Weighted Anderson clusters for a spin-½ Heisenberg strip with three sites, five squares and two hexagons per cell

Each cell n ∈ ℤ has spins aₙ, bₙ and cₙ of length ½ (ħ = 1), and

H = Σₙ [aₙ·bₙ + aₙ·cₙ + aₙ·aₙ₊₁ + bₙ·cₙ₊₁ + cₙ·bₙ₊₁ + cₙ·aₙ₊₂].

Bound the ground-state energy per cell, e, by sharing each coupling among its copies in a finite cluster, equally and then optimally.

Gaps and percentage ranges come from the printed, rounded bounds, and the ranges are rounded outwards (lower ends down, upper ends up).

If the translates of K add up to H, then e is at least K's lowest level. All bounds are verified and rounded outwards. On the consecutive sites b₁, c₁, a₂, b₂, c₂, a₃ (written b₁…a₃), equal shares give

K = a₂·b₂ + a₂·c₂ + a₂·a₃ + b₁·c₂ + c₁·b₂ + c₁·a₃.

The sectors of K begin at −(5 + √41)/4 ≈ −2.851 for total spin 0 (5 multiplets), −2.126 for 1 (9), −0.781 for 2 (5) and 1.5 for 3 (1). So e ≥ −2.851.

On c₁…c₃, equal shares give

K = (1/2) (a₂·b₂ + a₃·b₃ + a₂·c₂ + a₃·c₃ + c₁·b₂ + c₂·b₃) + a₂·a₃ + b₂·c₃ + c₁·a₃.

The sectors of K begin at −2.497 for total spin ½ (14 multiplets), −1.874 for 3/2 (14), −0.616 for 5/2 (6) and 1.5 for 7/2 (1). So e ≥ −2.497.

The lowest multiplet has ⟨a₂·b₂⟩ = −0.256 and ⟨a₃·b₃⟩ = −0.250; ⟨a₂·c₂⟩ = −0.37 and ⟨a₃·c₃⟩ = −0.24; ⟨c₁·b₂⟩ = −0.29 and ⟨c₂·b₃⟩ = −0.58. To first order, moving part of a positive coupling to a copy with a higher mean raises the level. Optimizing and rounding gives

K = 0.25 a₂·b₂ + 0.75 a₃·b₃ + a₃·c₃ + a₂·a₃ + b₂·c₃ + c₁·b₂ + c₁·a₃.

The sectors of K begin at −2.395 for total spin ½, −2.395 for 3/2, −1.023 for 5/2 and 1.5 for 7/2. The lowest is a root of 32λ³ + 64λ² − 34λ − 9. So e ≥ −2.395. These shares leave c₂ out altogether. This cluster's −2.391 in the table below uses the shares before rounding.

Matrix-product states of bond dimension χ give e ≤ −1.739 (χ = 2), −1.935 (χ = 4), −2.007 (χ = 8), −2.025 (χ = 16), −2.029 (χ = 32) and −2.030 (χ = 48). For 11 of the 23 clusters tried, picked by their results, the table has the lower bound with equal shares, that level's total spin, and the bound with optimized shares. A gap is the distance to −2.030 as a fraction of |e| ≈ 2.030.

cluster | spins | states | equal shares | total spin | gap | optimized | gap | time
b₁…a₃ | 6 | 64 | −2.851 | 0 | 40% | −2.851 | 40% | 0.01 s
c₁…c₃ | 7 | 128 | −2.497 | ½ | 23% | −2.391 | 18% | 0.04 s
c₁…a₄ | 8 | 256 | −2.331 | 1 | 15% | −2.291 | 13% | 0.08 s
b₁…a₄ | 9 | 512 | −2.197 | 3/2 | 8.2% | −2.183 | 7.5% | 0.1 s
a₁…a₄ | 10 | 1024 | −2.235 | 1 | 10% | −2.180 | 7.4% | 0.3 s
b₁…b₄ | 10 | 1024 | −2.212 | 1 | 9.0% | −2.178 | 7.3% | 0.2 s
c₁…c₄ | 10 | 1024 | −2.339 | 0 | 15% | −2.245 | 11% | 0.2 s
b₁…c₄ | 11 | 2048 | −2.242 | ½ | 10% | −2.164 | 6.6% | 0.4 s
b₁…a₅ | 12 | 4096 | −2.231 | 0 | 9.9% | −2.161 | 6.5% | 3 s
b₁…b₅ | 13 | 8192 | −2.188 | ½ | 7.8% | −2.135 | 5.2% | 2 s
c₁…a₆ | 14 | 16384 | −2.164 | 1 | 6.6% | −2.108 | 3.8% | 7 s

So −2.108 ≤ e ≤ −2.030. The lower bound comes from the row c₁…a₆, whose shares are listed below. Optimized, b₁…a₅ already beats the −2.164 of 14 spins with equal shares.

On c₁…a₆, the rounded shares below, listed from left to right, prove e ≥ −2.108. At the optimum, some state of the lowest level gives all copies of a term one mean. The means are uncertified.

term | copies' means at equal shares | new shares | common mean at the optimum | trial state
aₙ·bₙ | −0.35, −0.31, −0.29, −0.37 | 0.12, 0.33, 0.35, 0.2 | −0.356 | −0.356
aₙ·cₙ | −0.40, −0.31, −0.30, −0.31 | 0.03, 0.52, 0.31, 0.14 | −0.323 | −0.323
aₙ·aₙ₊₁ | −0.35, −0.30, −0.31, −0.37 | 0.2, 0.34, 0.3, 0.16 | −0.322 | −0.309
bₙ·cₙ₊₁ | −0.40, −0.38, −0.55 | 0.53, 0.27, 0.2 | −0.397 | −0.359
cₙ·bₙ₊₁ | −0.44, −0.40, −0.30, −0.38 | 0.13, 0.11, 0.56, 0.2 | −0.385 | −0.381
cₙ·aₙ₊₂ | −0.37, −0.35, −0.29, −0.38 | 0.2, 0.17, 0.49, 0.14 | −0.324 | −0.302

The classical energy is −1.5, so fluctuations deepen it by 35.3 to 40.6%. Linear spin-wave theory gives −1.9909, above [−2.108, −2.030].

With coupling J on cₙ·aₙ₊₂, the cluster c₁…c₃ has these rounded best shares. The upper bounds use χ ≤ 16.

J | equal-share bound | shares of aₙ·bₙ | aₙ·cₙ | cₙ·bₙ₊₁ | e ≥ | e ≤
0.25 | −2.237 | 0.6, 0.4 | 0.3, 0.7 | 0.9, 0.1 | −2.148 | −1.839
0.5 | −2.300 | 0.5, 0.5 | 0.2, 0.8 | 0.9, 0.1 | −2.219 | −1.892
1.5 | −2.762 | 0.25, 0.75 | 0, 1 | 1, 0 | −2.605 | −2.191
2 | −3.066 | 0.25, 0.75 | 0, 1 | 1, 0 | −2.855 | −2.391